A sum of squares for the Hubbard model on an infinite comb

The operator cᵢσ removes an electron of spin σ, with nᵢσ = c†ᵢσcᵢσ and nᵢ = nᵢ↑ + nᵢ↓. Summing over both spins, over sites 1 and 2 and over the bonds 1–2, 1–3, h = −Σ t(c†ᵢσcⱼσ + h.c.) + Σ U nᵢ↑nᵢ↓ + Σ ε nᵢ. The number of particles is free. H is the sum of h over all shifts of the site numbers by multiples of 2. Enclose the ground-state energy per cell, e₀, for
  t = 2 on 1–2 and 1 elsewhere; U = −4; ε = 2

Bounds are rounded outwards (lower ones down, upper ones up). Percentages come from the rounded numbers as printed.

The aim is to write the energy as a constant plus squares A†A, whose means cannot be negative. H is unchanged by complex conjugation, ↑ ↔ ↓ and shifts. Average the ground state over the group that these generate, and write ≃ between operators that then have equal means. Then h ≃ 4n₁↑ + 4n₂↑ − 8c†₁↑c₂↑ − 4c†₁↑c₃↑ − 4n₁↑n₁↓ − 4n₂↑n₂↓. Take
  A₁ = c₁↑ − 5c₃↑ + 3c₄↑ + c₅↑ + 2n₃↓c₃↑
    A₁†A₁ = n₁↑ + 25n₃↑ + 9n₄↑ + n₅↑ − 16n₃↑n₃↓ − (5c†₁↑c₃↑ − 3c†₁↑c₄↑ − c†₁↑c₅↑ + 15c†₃↑c₄↑ + 5c†₃↑c₅↑ − 3c†₄↑c₅↑ − 2n₃↓c†₁↑c₃↑ − 6n₃↓c†₃↑c₄↑ − 2n₃↓c†₃↑c₅↑ + h.c.) ≃ 27n₁↑ + 9n₂↑ − 30c†₁↑c₂↑ − 20c†₁↑c₃↑ + 6c†₁↑c₄↑ + 2c†₁↑c₅↑ + 6c†₂↑c₃↑ − 16n₁↑n₁↓ + 12n₁↑c†₁↓c₂↓ + 4n₁↑c†₁↓c₃↓ + 4n₃↑c†₁↓c₃↓
  A₂ = c†₁↑ + 3c†₃↑ + 3c†₄↑ + c†₅↑ + 2n₃↓c†₃↑
    A₂†A₂ = 20 − n₁↑ − 9n₃↑ + 16n₃↓ − 9n₄↑ − n₅↑ − 16n₃↑n₃↓ − (3c†₁↑c₃↑ + 3c†₁↑c₄↑ + c†₁↑c₅↑ + 9c†₃↑c₄↑ + 3c†₃↑c₅↑ + 3c†₄↑c₅↑ + 2n₃↓c†₁↑c₃↑ + 6n₃↓c†₃↑c₄↑ + 2n₃↓c†₃↑c₅↑ + h.c.) ≃ 20 + 5n₁↑ − 9n₂↑ − 18c†₁↑c₂↑ − 12c†₁↑c₃↑ − 6c†₁↑c₄↑ − 2c†₁↑c₅↑ − 6c†₂↑c₃↑ − 16n₁↑n₁↓ − 12n₁↑c†₁↓c₂↓ − 4n₁↑c†₁↓c₃↓ − 4n₃↑c†₁↓c₃↓
  A₃ = c†₁↑c₂↑ − c†₂↓c₁↓ (a G condition, as squares of one-body operators are called)
    A₃†A₃ = n₁↓ + n₂↑ − n₁↑n₂↑ − n₁↓n₂↓ − (c†₁↑c†₁↓c₂↓c₂↑ + h.c.) ≃ n₁↑ + n₂↑ − 2n₁↑n₂↑ − 2c†₁↑c†₁↓c₂↓c₂↑
  A₄ = c†₁↑c†₂↓ (a Q condition, as squares of pairs c†c† are called)
    A₄†A₄ = 1 − n₁↑ − n₂↓ + n₁↑n₂↓ ≃ 1 − n₁↑ − n₂↑ + n₁↑n₂↓
  A₅ = c†₁↑c₂↓ − c†₂↑c₁↓ + 4c†₂↑c₂↓ (a G condition)
    A₅†A₅ = n₁↓ + 17n₂↓ − n₁↑n₂↓ − n₁↓n₂↑ − 16n₂↑n₂↓ − (4c†₁↓c₂↓ − 4n₂↑c†₁↓c₂↓ + 4n₂↓c†₁↑c₂↑ − c†₁↑c†₁↓c₂↓c₂↑ + h.c.) ≃ n₁↑ + 17n₂↑ − 8c†₁↑c₂↑ − 2n₁↑n₂↓ − 16n₂↑n₂↓ + 2c†₁↑c†₁↓c₂↓c₂↑
Let W = A₁†A₁ + A₂†A₂ + 2A₃†A₃ + 4A₄†A₄ + 2A₅†A₅, and compare it with the energy term by term:
operator | coefficient in W | in 8h
c†₁↑c₂↑ | −30 − 18 + 2·(−8) = −64 | −64
c†₁↑c₃↑ | −20 − 12 = −32 | −32
n₁↑n₁↓ | −16 − 16 = −32 | −32
n₂↑n₂↓ | 2·(−16) = −32 | −32
n₁↑ | 27 + 5 + 2 + 4·(−1) + 2 = 32 | 32
n₂↑ | 9 − 9 + 2 + 4·(−1) + 2·17 = 32 | 32
c†₁↑c₄↑ | 6 − 6 = 0 | 0
c†₁↑c₅↑ | 2 − 2 = 0 | 0
n₃↑c†₁↓c₃↓ | 4 − 4 = 0 | 0
c†₂↑c₃↑ | 6 − 6 = 0 | 0
n₁↑c†₁↓c₂↓ | 12 − 12 = 0 | 0
n₁↑c†₁↓c₃↓ | 4 − 4 = 0 | 0
n₁↑n₂↑ | 2·(−2) = −4 | 0
c†₁↑c†₁↓c₂↓c₂↑ | 2·(−2) + 2·2 = 0 | 0
n₁↑n₂↓ | 4 + 2·(−2) = 0 | 0
1 | 20 + 4 = 24 | 0
So 8h ≃ W − 24 + 4n₁↑n₂↑. As ⟨W⟩ ≥ 0 and products of n's have means in [0, 1] and the other terms in [−½, ½], e₀ ≥ −3.

For an upper bound, take the state (unnormalized; a ket lists its sites' occupations 0, ↑, ↓ or 2, and its own creation operators stand in the order of those sites, ↑ before ↓), repeated every two sites:
  5|20⟩ + 3|↑↓⟩ − 3|↓↑⟩ + 5|02⟩ on sites 1 and 2, with ⟨c†₁↑c₂↑⟩ = ⟨c†₁↓c₂↓⟩ = 15/34, ⟨n₁↑n₁↓⟩ = ⟨n₂↑n₂↓⟩ = 25/68, ⟨n₁↑⟩ = ⟨n₁↓⟩ = ⟨n₂↑⟩ = ⟨n₂↓⟩ = 1/2
The blocks are created one after another. Between two of them, hopping has mean 0, and densities are independent. This gives −8·(15/34) = −60/17 from the hopping, −8·(25/68) = −50/17 from the interaction and 8·(1/2) = 4 from the site terms. So ⟨h⟩ = −42/17 ≤ −2.4705.

Hence −3 ≤ e₀ ≤ −2.4705, a gap of 15% of the energy that the trial state gains by hopping (3.529). A ring of 6 sites gives −2.666 (uncertified).